From DQ towards DQG, one inequality at a time: phosgene (COCl₂) with C–Cl1 at 2.9 Å, (4e, 4o)

The model geometry is planar C2v, with these bond lengths in Å: each C–Cl 1.73; C–O 1.18. Angle: Cl1–C–Cl2 112°. From there C–Cl1 is set to 2.9 Å, the pieces moving rigidly. H is the Coulomb Hamiltonian of 4 electrons in the 4 natural orbitals of a ¹A′ CASSCF/cc-pVDZ solution, with 22 inner orbitals (18 a′, 4 a″) kept full. This finite model is defined by its integrals in double precision, and its lower bounds say nothing about the continuum.

Orbitals (Cs labels; main atomic weights):
1 (a″): π(C–O); O 2p 66%, C 2p 32%
2 (a′): σ(C–Cl1); Cl1 3p 57%, C 2p 21%
3 (a′): σ*(C–Cl1); Cl1 3p 43%, C 2p 25%, C 2s 16%
4 (a″): π*(C–O); C 2p 61%, O 2p 33%

The determinant Φ with occupations |2200⟩ lies at −1031.5770 hartree. E is H's lowest singlet eigenvalue, in millihartree (mEh) from there, and −E will be called the correlation energy. Starting from the DQ lower bound, how much does each short violated inequality of type G buy?

Energy bounds are rounded outwards (lower ones down, upper ones up). The gaps and percentages that follow come from the printed numbers.

⟨H⟩ is linear in the one- and two-electron density matrices (the moments), so its minimum under conditions that every state obeys is a lower bound, here certified in interval arithmetic. The minimizing moments are called the optimum. With annihilators a, occupations n = a†a and their total N, ⟨B†B⟩ ≥ 0 for any linear combination B of monomials aa (D), a†a† (Q) or a†a (G). The moments are spin-invariant, and obey the sum rules ⟨X(N − 4)⟩ = ⟨XS_z⟩ = 0 for X = 1 or a†a.

Full CI (12 ¹A′ functions) gives a state Ψ with the leading weights |2200⟩ 0.7598, |2020⟩ 0.2050, |0202⟩ 0.0257, |0022⟩ 0.0068, |1111⟩ 0.0027 and occupations 1.932, 1.574, 0.426, 0.068. Ψ proves E ≤ −118.838 and is numerically exact, so a lower bound's gap to that is its own slack. DQ gives E ≥ −142.5, a gap of 20% of the correlation energy, and DQG gives E ≥ −120.179 (1.1%, in 0.02 s). Each step below finds a few monomials that expose a violation in the last optimum, imposes the condition on all their combinations (a small block of its matrix), and minimizes again. Progress is given as a share of the way from DQ to DQG. Moments are uncertified, and those of the DQ optimum include the occupations 1.899, 1.592, 0.408, 0.101.

Step 1. The optimum violates G on orbitals 1 [π(C–O)], 2 [σ(C–Cl1)], 3 [σ*(C–Cl1)] and 4 [π*(C–O)]. Take B₁ = a†₃↑a₂↑, B₂ = a†₂↓a₃↓ and B₃ = a†₁↑a₄↑.
rounded mean of | Ψ | DQ
B₁†B₁ = n₂↑(1−n₃↑) = n₂↑ − n₂↑n₃↑ | 0.786 | 0.796
B₂†B₂ = (1−n₂↓)n₃↓ = n₃↓ − n₂↓n₃↓ | 0.212 | 0.204
B₃†B₃ = (1−n₁↑)n₄↑ = n₄↑ − n₁↑n₄↑ | 0.033 | 0.051
B₁†B₂ = a†₂↑a₃↑a†₂↓a₃↓ = a†₂↑a†₂↓a₃↓a₃↑ | −0.408 | −0.425
B₁†B₃ = a†₂↑a₃↑a†₁↑a₄↑ = −a†₁↑a†₂↑a₄↑a₃↑ | 0.009 | −0.180
B₂†B₃ = a†₃↓a₂↓a†₁↑a₄↑ = −a†₁↑a†₃↓a₄↑a₂↓ | −0.006 | −0.029
For B = B₁ + B₂ + B₃, the last column gives ⟨B†B⟩ = 0.796 + 0.204 + 0.051 − 2×0.425 − 2×0.180 − 2×0.029 = −0.217, against 0.221 in Ψ. Then E ≥ −128.8, up by 13.7, and 61% of the way.

Step 2. The optimum violates G on orbitals 1 [π(C–O)], 3 [σ*(C–Cl1)] and 4 [π*(C–O)]. Take B₁ = a†₄↓a₁↓, B₂ = n₃↑ and B₃ = a†₁↑a₄↑.
rounded mean of | Ψ | after step 1
B₁†B₁ = n₁↓(1−n₄↓) = n₁↓ − n₁↓n₄↓ | 0.965 | 0.956
B₂†B₂ = n₃↑ | 0.213 | 0.201
B₃†B₃ = (1−n₁↑)n₄↑ = n₄↑ − n₁↑n₄↑ | 0.033 | 0.044
B₁†B₂ = n₃↑a†₁↓a₄↓ | −0.001 | −0.037
B₁†B₃ = a†₁↓a₄↓a†₁↑a₄↑ = a†₁↑a†₁↓a₄↓a₄↑ | −0.177 | −0.212
B₂†B₃ = n₃↑a†₁↑a₄↑ | −0.001 | −0.060
For B = B₁ + B₂ + 3B₃, the last column gives ⟨B†B⟩ = 0.956 + 0.201 + 9×0.044 − 2×0.037 − 6×0.212 − 6×0.060 = −0.153, against 0.405 in Ψ. Then E ≥ −128.3, up by 0.5, and 64% of the way.

Step 3. The optimum violates G on orbitals 1 [π(C–O)], 2 [σ(C–Cl1)], 3 [σ*(C–Cl1)] and 4 [π*(C–O)]. Take B₁ = a†₃↓a₂↓, B₂ = a†₂↑a₃↑ and B₃ = a†₁↑a₄↑.
rounded mean of | Ψ | after step 2
B₁†B₁ = n₂↓(1−n₃↓) = n₂↓ − n₂↓n₃↓ | 0.786 | 0.792
B₂†B₂ = (1−n₂↑)n₃↑ = n₃↑ − n₂↑n₃↑ | 0.212 | 0.208
B₃†B₃ = (1−n₁↑)n₄↑ = n₄↑ − n₁↑n₄↑ | 0.033 | 0.045
B₁†B₂ = a†₂↓a₃↓a†₂↑a₃↑ = a†₂↑a†₂↓a₃↓a₃↑ | −0.408 | −0.402
B₁†B₃ = a†₂↓a₃↓a†₁↑a₄↑ = −a†₁↑a†₂↓a₄↑a₃↓ | −0.019 | −0.104
B₂†B₃ = a†₃↑a₂↑a†₁↑a₄↑ = −a†₁↑a†₃↑a₄↑a₂↑ | 0.012 | −0.006
For B = B₁ + 2B₂ + 2B₃, the last column gives ⟨B†B⟩ = 0.792 + 4×0.208 + 4×0.045 − 4×0.402 − 4×0.104 − 8×0.006 = −0.268, against 0.154 in Ψ. Then E ≥ −127.6, up by 0.7, and 67% of the way.

Step 4. The optimum violates G on orbitals 1 [π(C–O)] and 2 [σ(C–Cl1)]. Take B₁ = a†₂↑a₂↓ and B₂ = a†₁↑a₁↓.
rounded mean of | Ψ | after step 3
B₁†B₁ = (1−n₂↑)n₂↓ = n₂↓ − n₂↑n₂↓ | 0.001 | 0.002
B₂†B₂ = (1−n₁↑)n₁↓ = n₁↓ − n₁↑n₁↓ | 0.001 | 0.002
B₁†B₂ = a†₂↓a₂↑a†₁↑a₁↓ = a†₁↑a†₂↓a₂↑a₁↓ | −0.001 | −0.014
In the last column the cross term's size exceeds the Cauchy–Schwarz limit √(0.002×0.002) = 0.002. For B = B₁ + B₂, ⟨B†B⟩ = 0.002 + 0.002 − 2×0.014 = −0.024, against 0.000 in Ψ. Then E ≥ −126.7, up by 0.9, and 71% of the way.

Step 5. The optimum violates G on orbitals 1 [π(C–O)], 2 [σ(C–Cl1)], 3 [σ*(C–Cl1)] and 4 [π*(C–O)]. Take B₁ = a†₄↓a₁↓, B₂ = a†₃↓a₂↓ and B₃ = a†₁↑a₄↑.
rounded mean of | Ψ | after step 4
B₁†B₁ = n₁↓(1−n₄↓) = n₁↓ − n₁↓n₄↓ | 0.965 | 0.956
B₂†B₂ = n₂↓(1−n₃↓) = n₂↓ − n₂↓n₃↓ | 0.786 | 0.797
B₃†B₃ = (1−n₁↑)n₄↑ = n₄↑ − n₁↑n₄↑ | 0.033 | 0.044
B₁†B₂ = a†₁↓a₄↓a†₃↓a₂↓ = −a†₁↓a†₃↓a₄↓a₂↓ | 0.012 | 0.039
B₁†B₃ = a†₁↓a₄↓a†₁↑a₄↑ = a†₁↑a†₁↓a₄↓a₄↑ | −0.177 | −0.203
B₂†B₃ = a†₂↓a₃↓a†₁↑a₄↑ = −a†₁↑a†₂↓a₄↑a₃↓ | −0.019 | −0.114
For B = B₁ + B₂ + 5B₃, the last column gives ⟨B†B⟩ = 0.956 + 0.797 + 25×0.044 + 2×0.039 − 10×0.203 − 10×0.114 = −0.239, against 0.640 in Ψ. Then E ≥ −124.2, up by 2.5, and 82% of the way.

Step 6. The optimum violates G on orbitals 2 [σ(C–Cl1)], 3 [σ*(C–Cl1)] and 4 [π*(C–O)]. Take B₁ = a†₃↓a₂↓, B₂ = a†₂↑a₃↑ and B₃ = n₄↑.
rounded mean of | Ψ | after step 5
B₁†B₁ = n₂↓(1−n₃↓) = n₂↓ − n₂↓n₃↓ | 0.7859 | 0.7834
B₂†B₂ = (1−n₂↑)n₃↑ = n₃↑ − n₂↑n₃↑ | 0.2123 | 0.2166
B₃†B₃ = n₄↑ | 0.0338 | 0.0423
B₁†B₂ = a†₂↓a₃↓a†₂↑a₃↑ = a†₂↑a†₂↓a₃↓a₃↑ | −0.4078 | −0.4063
B₁†B₃ = n₄↑a†₂↓a₃↓ | −0.0002 | −0.0096
B₂†B₃ = n₄↑a†₃↑a₂↑ | −0.0002 | −0.0191
For B = B₁ + 2B₂ + B₃, the last column gives ⟨B†B⟩ = 0.7834 + 4×0.2166 + 0.0423 − 4×0.4063 − 2×0.0096 − 4×0.0191 = −0.0287, against 0.0365 in Ψ. Then E ≥ −124.0, up by 0.2, and 83% of the way.

Step 7. The optimum violates G on orbitals 1 [π(C–O)], 2 [σ(C–Cl1)] and 4 [π*(C–O)]. Take B₁ = a†₄↑a₁↓, B₂ = a†₁↑a₄↓ and B₃ = a†₂↑a₂↓.
rounded mean of | Ψ | after step 6
B₁†B₁ = n₁↓(1−n₄↑) = n₁↓ − n₁↓n₄↑ | 0.9657 | 0.9578
B₂†B₂ = (1−n₁↑)n₄↓ = n₄↓ − n₁↑n₄↓ | 0.0333 | 0.0420
B₃†B₃ = (1−n₂↑)n₂↓ = n₂↓ − n₂↑n₂↓ | 0.0014 | 0.0062
B₁†B₂ = a†₁↓a₄↑a†₁↑a₄↓ = −a†₁↑a†₁↓a₄↓a₄↑ | 0.1769 | 0.1884
B₁†B₃ = a†₁↓a₄↑a†₂↑a₂↓ = −a†₁↓a†₂↑a₄↑a₂↓ | 0.0000 | 0.0108
B₂†B₃ = a†₄↓a₁↑a†₂↑a₂↓ = −a†₂↑a†₄↓a₂↓a₁↑ | 0.0000 | 0.0108
For B = B₁ − 5B₂ + 5B₃, the last column gives ⟨B†B⟩ = 0.9578 + 25×0.0420 + 25×0.0062 − 10×0.1884 + 10×0.0108 − 50×0.0108 = −0.1532, against 0.0642 in Ψ. Then E ≥ −124.0, with no visible gain.

Step 8. The optimum violates G on orbitals 1 [π(C–O)], 2 [σ(C–Cl1)], 3 [σ*(C–Cl1)] and 4 [π*(C–O)]. Take B₁ = a†₄↓a₂↓, B₂ = a†₁↑a₂↑ and B₃ = a†₁↑a₃↑.
rounded mean of | Ψ | after step 7
B₁†B₁ = n₂↓(1−n₄↓) = n₂↓ − n₂↓n₄↓ | 0.7607 | 0.7560
B₂†B₂ = (1−n₁↑)n₂↑ = n₂↑ − n₁↑n₂↑ | 0.0270 | 0.0255
B₃†B₃ = (1−n₁↑)n₃↑ = n₃↑ − n₁↑n₃↑ | 0.0078 | 0.0166
B₁†B₂ = a†₂↓a₄↓a†₁↑a₂↑ = a†₁↑a†₂↓a₄↓a₂↑ | 0.0000 | −0.0069
B₁†B₃ = a†₂↓a₄↓a†₁↑a₃↑ = a†₁↑a†₂↓a₄↓a₃↑ | −0.0283 | −0.0675
B₂†B₃ = (1 − n₁↑)a†₂↑a₃↑ | −0.0002 | −0.0179
For B = B₁ + 5B₂ + 8B₃, the last column gives ⟨B†B⟩ = 0.7560 + 25×0.0255 + 64×0.0166 − 10×0.0069 − 16×0.0675 − 80×0.0179 = −0.1251, against 1.4661 in Ψ. Then E ≥ −123.9, up by 0.1, and 83% of the way.

Step 9. The optimum violates G on orbitals 1 [π(C–O)], 2 [σ(C–Cl1)], 3 [σ*(C–Cl1)] and 4 [π*(C–O)]. Take B₁ = a†₄↑a₁↓, B₂ = a†₃↑a₂↓ and B₃ = a†₁↑a₄↓.
rounded mean of | Ψ | after step 8
B₁†B₁ = n₁↓(1−n₄↑) = n₁↓ − n₁↓n₄↑ | 0.9657 | 0.9581
B₂†B₂ = n₂↓(1−n₃↑) = n₂↓ − n₂↓n₃↑ | 0.7863 | 0.7808
B₃†B₃ = (1−n₁↑)n₄↓ = n₄↓ − n₁↑n₄↓ | 0.0333 | 0.0417
B₁†B₂ = a†₁↓a₄↑a†₃↑a₂↓ = −a†₁↓a†₃↑a₄↑a₂↓ | 0.0182 | 0.0381
B₁†B₃ = a†₁↓a₄↑a†₁↑a₄↓ = −a†₁↑a†₁↓a₄↓a₄↑ | 0.1769 | 0.1883
B₂†B₃ = a†₂↓a₃↑a†₁↑a₄↓ = −a†₁↑a†₂↓a₄↓a₃↑ | 0.0283 | 0.0713
For B = 2B₁ + B₂ − 11B₃, the last column gives ⟨B†B⟩ = 4×0.9581 + 0.7808 + 121×0.0417 + 4×0.0381 − 44×0.1883 − 22×0.0713 = −0.0425, against 0.3450 in Ψ. Then E ≥ −123.9, with no visible gain.

At step 9, withdrawing the block of step 1, 2, 3, 4, 5, 6, 7, 8 or 9 would cost 3.3, 0.1, 0.4, under 0.1, 2.8, 0.1, under 0.1, 0.1 or under 0.1 mEh. After step 9 the search finds nothing more to add. After step 9, the whole matrix still has an eigenvalue of −0.053 in G.